Closed-form bounds for a C₂₄H₁₈ hydrocarbon with four hexagons in the Hubbard model

The molecule is C₂₄H₁₈, with the SMILES C=Cc1ccc2c(c1)c(C=Cc1ccccc1)cc1ccccc12. Its 24 carbons, numbered in that order, have one π orbital each, and the 27 bonds are 1–2–…–8, 9–10–…–17, 18–19–…–24, 3–8, 6–24, 7–9, 9–18, 12–17 and 19–24. The Hamiltonian is H = −t Σ hᵢⱼ + U Σ nᵢ↑nᵢ↓, where hᵢⱼ = Σσ (c†ᵢσ cⱼσ + h.c.) hops along a bond. Here t = 1 and U = 4, so energies are in units of t.

We bracket E₀, the lowest energy of this finite lattice model with 24 π electrons, from the bond graph and its spectrum. Working figures are rounded, while bounds come from interval arithmetic.

Bounds are rounded outwards (lower ones down, upper ones up), and working figures to the nearest. Gaps and percentages come from the printed bounds, and a percentage after “at least” is rounded down.

The graph is bipartite, with the 12 atoms 1, 3, 5, 7, 10, 12, 14, 16, 18, 20, 22 and 24 on one sublattice and 12 on the other, so by Lieb's theorem the ground state has spin 0. Its adjacency matrix A has no zero eigenvalues, and the eigenvalues are ±x, where y = x² solves y¹² − 27y¹¹ + 314y¹⁰ − … + 100 = 0. So x = 2.4915, 2.1498, 2.0474, 1.7899, 1.5227, 1.3483, 1.1748, 1 (twice), 0.8476, 0.6114 and 0.4076. Dropping the repulsion gives E₀ ≥ −2Σx ≥ −32.783.

Langer and Mattis's bound splits H − 24 by spin, into two copies of Tσ + Σsᵢ(nᵢσ − ½), where Tσ is one spin's hopping and sᵢ = 2nᵢ,−σ − 1 = ±1 is conserved. With s the diagonal matrix of those signs, each is at least −½tr√(A² + 1 − (As + sA)). Changing sign on one sublattice reverses only the last term, so by concavity it can be dropped:
E₀ ≥ 24 − tr√(A² + 1) ≈ 24 − 2(2.6847 + 2.3710 + 2.2786 + 2.0503 + 1.8217 + 1.6787 + 1.5428 + 2×1.4142 + 1.3109 + 1.1721 + 1.0799) = −17.6382, and the certified bound is E₀ ≥ −17.639.

Counting closed walks avoids the eigenvalues. From tr A² = 54, Jensen's inequality gives E₀ ≥ 24 − 24√(9/4 + 1) ≥ −19.267. The graph has 27 bonds, 37 two-bond paths, 51 three-bond paths, seven three-armed stars and four 6-cycles, so tr A⁴ = 2×27 + 4×37 = 202 and tr A⁶ = 2×27 + 12×37 + 6×51 + 12×7 + 12×4 = 936. The Gauss rule with these moments of y = x² has nodes at the roots of 483y² − 2889y + 2435, 1.0151 and 4.9662, with weights 16.4991 and 7.5009. It can only overestimate √(y + 1), whose fourth derivative is negative, so E₀ ≥ −17.743, which recovers 94% of the 1.628 that Jensen lost.

For upper bounds, let the two spins fill the negative levels of −A with opposite staggered potentials ±Δ. At Δ = 1.5, with ω = √(x² + Δ²), each eigenvalue ±x contributes −x²/ω to the hopping energy and Δ/ω to the total staggered moment.

x | eigenvalues | ω | x²/ω | Δ/ω
2.4915 | 2 | 2.9082 | 2.1345 | 0.5158
2.1498 | 2 | 2.6214 | 1.7630 | 0.5722
2.0474 | 2 | 2.5381 | 1.6516 | 0.5910
1.7899 | 2 | 2.3353 | 1.3719 | 0.6423
1.5227 | 2 | 2.1374 | 1.0848 | 0.7018
1.3483 | 2 | 2.0169 | 0.9013 | 0.7437
1.1748 | 2 | 1.9053 | 0.7244 | 0.7873
1.0000 | 4 | 1.8028 | 0.5547 | 0.8320
0.8476 | 2 | 1.7229 | 0.4170 | 0.8706
0.6114 | 2 | 1.6198 | 0.2308 | 0.9260
0.4076 | 2 | 1.5544 | 0.1069 | 0.9650

The hopping energy is −22.9912, and the moment per atom is m = 0.74831. Each atom's double occupancy is (1 − mᵢ²)/4, and uneven moments only lower the total, so this spin-density wave's repulsion is at most 24(1 − m²) ≈ 10.5608, and E₀ ≤ −12.430. A self-consistent unrestricted determinant reaches −12.476, with |n↑ − n↓| = 0.87 (1), 0.78 (11, 18), 0.77 (2, 4, 8, 10, 13, 17, 20), 0.76 (5, 14, 15, 16, 21, 22, 23), 0.68 (6, 7, 9, 24) and 0.67 (3, 12, 19) on the atoms in brackets.

A product of singlets puts the six-electron ground state on the hexagons {3, 4, 5, 6, 7, 8}, {12, 13, 14, 15, 16, 17} and {19, 20, 21, 22, 23, 24} (at most −3.6687 each) and the two-electron one on 1–2, 9–18 and 10–11 (2 − √8 = −0.8284 each). The other six bonds average to zero, so E₀ ≤ −13.491.

With the product of singlets, −17.639 ≤ E₀ ≤ −13.491, a gap of 31% of that state's binding energy from separate atoms. A matrix-product state of bond dimension 200 reaches −15.336, so at least 44% of that gap is on the upper side. Redoing the closed-form constructions at other U, with Δ retuned (to 0, the free determinant, for U ≤ 2), gives:

U | E₀ ≥ | ≤ spin-density wave | ≤ product of singlets | gap to the best of these
0.5 | −29.960 | −29.782 | −27.122 | 0.60%
1 | −27.476 | −26.782 | −24.487 | 2.6%
2 | −23.374 | −20.782 | −19.936 | 12%
8 | −11.399 | −6.599 | −7.560 | 51%
16 | −6.404 | −3.355 | −3.919 | 63%